A spin-4 Bose gas with collision energies 0, 2, 3, 0, 2: bounds for all particle numbers

N bosons of spin f = 4 share one spatial mode, so each has 9 states. With n_F the number of pairs of total spin F = 0, 2, 4, 6, 8,
H = 2 n₂ + 3 n₄ + 2 n₈.
Bound the ground-state energy E_N for every N, and the energy per pair e = lim 2E_N/N².

Bounds are rounded outwards (lower ones down, upper ones up), and the certificate's constant and x_F terms down. Gaps and percentages come from the printed numbers.

The energy per pair is linear in the fractions x_F of pairs with each F, and any condensate bounds it from above. In one Zeeman state the x_F are squared Clebsch–Gordan coefficients, and the energies are about 2 for |4⟩, 1.067 for |3⟩, 1.806 for |2⟩, 1.756 for |1⟩ and 1.536 for |0⟩. The lowest has x = (0, 0, 0, 7/15, 8/15). Among all superpositions of two Zeeman states, the following have the two lowest interior minima. The state √p |3⟩ + √(1 − p) |−1⟩ has (16/15) p² + (5272/3003) (1 − p)² + (280/143) p(1 − p), which is at most 1.058 at p = 0.899. The state √p |3⟩ + √(1 − p) |−2⟩ has (16/15) p² + (1291/715) (1 − p)² + (4486/2145) p(1 − p), which is 30643/28743 ≤ 1.067 at p = 326/335. Varying all 9 amplitudes gives e ≤ 1.051, with x ≈ (0, 0.106, 0.023, 0.486, 0.385).

For k = 1, …, 8, the rank-k multipole's square, N + 2 Σ R_k(F) n_F with the 6j symbol R_k(F) = 9{4 4 F; 4 4 k}, isn't negative. So G_k = Σ R_k(F) x_F ≥ −1/(N − 1), which tends to 0. Minimizing over the x_F under such conditions bounds e from below. Start from e ≥ 0 at x₀ = 1, and each time impose the violated one that gains most. Bounds come from the unrounded minima.
1. G₃ = (−770 x₀ − 167 x₂ + 365 x₄ − 119 x₆ + 196 x₈)/770 is −1 there. Imposing G₃ ≥ 0 gives e ≥ 0.737, at x₄ = 119/484 and x₆ = 365/484. In its place, G₁ (which was −1.0) would give no gain, G₅ (which was −1.0) would give no gain and G₇ (which was −1.0) would give no gain.
2. G₂ = (1540 x₀ + 883 x₂ − 230 x₄ − 791 x₆ + 784 x₈)/1540 is −0.424 there. Imposing G₂ ≥ 0 gives e ≥ 0.900, at x₀ = 2/57, x₆ = 88/171 and x₈ = 77/171. In its place, G₁ (which was −0.085) would give 0.741.
3. G₇ = (−1430 x₀ + 364 x₂ + 560 x₄ + 76 x₆ + x₈)/1430 is −0.00742 there. Imposing G₇ ≥ 0 gives e ≥ 0.911, at x₀ ≈ 0.031, x₂ ≈ 0.013, x₆ ≈ 0.513 and x₈ ≈ 0.443.
All 8 now hold. As Σ x_F = 1,
2 x₂ + 3 x₄ + 2 x₈ ≥ 0.911 + 1.03 G₃ + 1.621 G₂ + 1.502 G₇ + 1.2546 x₄,
so for every N, 0.911 N(N − 1) − 4.153 N ≤ 2E_N ≤ 1.051 N(N − 1). This certificate is rounded.

Unrounded, the best condensate has G₁ ≈ 0.23, G₂ ≈ 0.0034, G₃ ≈ 0.011, G₄ ≈ 0.19, G₅ ≈ 0.25, G₆ ≈ 0.058, G₇ ≈ 0.062, G₈ ≈ 0.059. With its energy rounded up to 1.051, the excess of 0.14 over 0.911 comes from the certificate's terms (multiplier times value in the unrounded state), led by 1.502·0.0621 for G₇ (67%), 1.2546·0.0229 for x₄ (21%), 1.03·0.0106 for G₃ (8%) and 1.621·0.00345 for G₂ (4%).

Any q of the bosons have at least the q-particle ground energy, so that energy per pair also bounds e. It can be taken for the plain H, or after subtracting the best multiples of the G_k.
q | levels | e ≥, plain | e ≥, with G_k | gap | time
2 | 5 | 0.000 | 0.911 | 27% | <1 ms
3 | 13 | 0.533 | 0.921 | 25% | 0.1 s
4 | 33 | 0.685 | 0.921 | 25% | 0.3 s
6 | 151 | 0.832 | 0.934 | 22% | 0.3 s
8 | 526 | 0.891 | 0.951 | 19% | 1 s
Gaps are shares of 71/45 − 1.051, the gain over the mean pair energy. So 0.951 ≤ e ≤ 1.051, with the lower bound from the row q = 8, whose own certificate isn't printed. With the energy capped at that upper bound, the linear program proves that the optimal condensate has x₀ ≤ 0.070 and a spin per boson, √(20 G₁), of 1.86 to 2.99.

At finite N, the bounds on E_N are:
N | ≥ (same certificate) | ≥ (linear program at this N) | ≤ (diagonalization) | ≤ (condensate)
6 | 1.2 | 3.9 | 12.5 | 15.8
8 | 8.8 | 12.4 | 25.0 | 29.5
9 | 14.1 | 18.1 | 32.9 | 37.9
12 | 35.2 | 40.3 | 62.9 | 69.4
16 | 76.0 | 82.6 | 117.3 | 126.2